A nuclear rotor with two frozen quasiparticles at spin 11: bounds from sums of squares

A rigid core with rotational constants a_k = 4, 1, 4 carries a fixed angular momentum j = (9/2, 0, 11/2). Its energy is Σ a_k (S_k − j_k)², less the constant 202. On the 23 states of S = 11, with [S_x, S_y] = iS_z,
H = 4 S_x² + S_y² + 4 S_z² − 36 S_x − 44 S_z.
Bound the lowest eigenvalue E.

Bounds are rounded outwards (lower ones down, upper ones up). Gaps and percentages come from the printed numbers, unless stated otherwise.

A coherent state along the unit vector n has ⟨S_x²⟩ = 115.5 n_x² + 5.5, so ⟨H⟩ = 462 n_x² + 115.5 n_y² + 462 n_z² − 396 n_x − 484 n_z + 49.5. At n = (0.57, 0.43, √0.4902), E ≤ −117.15. At the unrounded minimum the curvatures of ⟨H⟩/S are 11.70 and 63.00, so harmonic fluctuations would lower its −117.159 by (√63.00 − √11.70)²/4, to −122.259 (uncertified). With m the projection on the unrounded best n, the states m = 10 and 9 lie 37.3 and 76.0 above m = 11, and |⟨11|H|9⟩| ≈ 18.6. Mixing m ≥ 9 gives E ≤ −121.520, m ≥ 7 gives E ≤ −122.927, m ≥ 3 gives E ≤ −125.150 and m ≥ −5 gives E ≤ −126.389.

Berezin–Lieb. H is an integral over coherent-state projectors, which resolve the identity, of a function found by S_x → 12 n_x and S_x² → 12·12.5 n_x² − 6. So E is at least that function's minimum on the sphere. The function is 600 n_x² + 150 n_y² + 600 n_z² − 432 n_x − 528 n_z − 54. Adding −150 (n² − 1) and completing squares, E ≥ −54 + 150 − 216²/450 − 264²/450 ≥ −162.56.

Real squares. Adding −1 times the Casimir S_x² + S_y² + S_z² = 132 gives H − 132 = 3 S_x² + 3 S_z² − 36 S_x − 44 S_z. Completing each square, E ≥ 132 − 18²/3 − 22²/3 ≥ −137.34. Equality would need the sharp values S_x = 6 and S_z ≈ 7.33, against ΔS_x ΔS_y ≥ |⟨S_z⟩|/2 ≈ 3.665.

Complex squares are positive too, and bring in the commutators:
A = 3.03 S_x + 0.23 iS_y − 17.905, A†A = 9.1809 S_x² + 0.0529 S_y² − 108.5043 S_x − 0.6969 S_z + 320.589025,
B = 3.03 S_z − 0.19 iS_y − 21.885, B†B = 0.0361 S_y² + 9.1809 S_z² − 0.5757 S_x − 132.6231 S_z + 478.953225.
With −0.97 times the Casimir,
H − 128.04 = 3.03 S_x² + 0.03 S_y² + 3.03 S_z² − 36 S_x − 44 S_z = A†A/3.03 + B†B/3.03 + r S_y² − 17.905²/3.03 − 21.885²/3.03,
where r = 0.03 − 0.23²/3.03 − 0.19²/3.03 ≈ 0.00063 > 0. So E ≥ 128.04 − 17.905²/3.03 − 21.885²/3.03 ≥ −135.84.

Diagonalization gives E ≤ −126.38994, which is about 9.23 below the best coherent state's −117.159. Gaps are shares of that 9.23. The ground state's unrounded moments give ⟨A†A/3.03⟩ ≈ 4.2, ⟨B†B/3.03⟩ ≈ 5.3 and ⟨r S_y²⟩ ≈ 0.014. The harmonic estimate is too high by 45%. The best sums of squares of polynomials of degree d in the spin give these bounds, beside the (uncertified) moments of their dual solutions. Each row has its own certificate, which isn't printed, so d = 1 can beat the rounded squares above.
d | operators | E ≥ | gap | ⟨S_x²⟩ | ⟨S_y²⟩ | ⟨S_z²⟩ | ⟨S_x⟩ | ⟨S_z⟩ | time
1 | 4 | −135.80214 | 102% | 35.12 | 44.66 | 52.22 | 5.90 | 7.21 | 20 ms
2 | 9 | −126.44194 | 0.56% | 43.88 | 23.26 | 64.86 | 6.51 | 7.96 | 90 ms
3 | 16 | −126.39009 | 0.0016% | 44.01 | 22.94 | 65.05 | 6.52 | 7.97 | 0.2 s
exact | – | −126.38995 | – | 44.01 | 22.94 | 65.05 | 6.52 | 7.97 | –

For other spins, with the linear terms multiplied by S/11, the energy, that scale and each method's gap are below. The row S = 11 uses the figures above, and the others unrounded ones.
S | E ≤ | scale | Berezin–Lieb | real squares | d = 1 | d = 2
5/2 | −2.35 | 1.30 | 889% | 216% | 160% | ≤0.01%
11/2 | −26.09 | 4.28 | 472% | 128% | 101% | 0.11%
11 | −126.38 | 9.23 | 392% | 119% | 102% | 0.56%
22 | −546.00 | 15.6 | 457% | 162% | 151% | 3.7%
44 | −2267.88 | 21.0 | 709% | 292% | 283% | 21%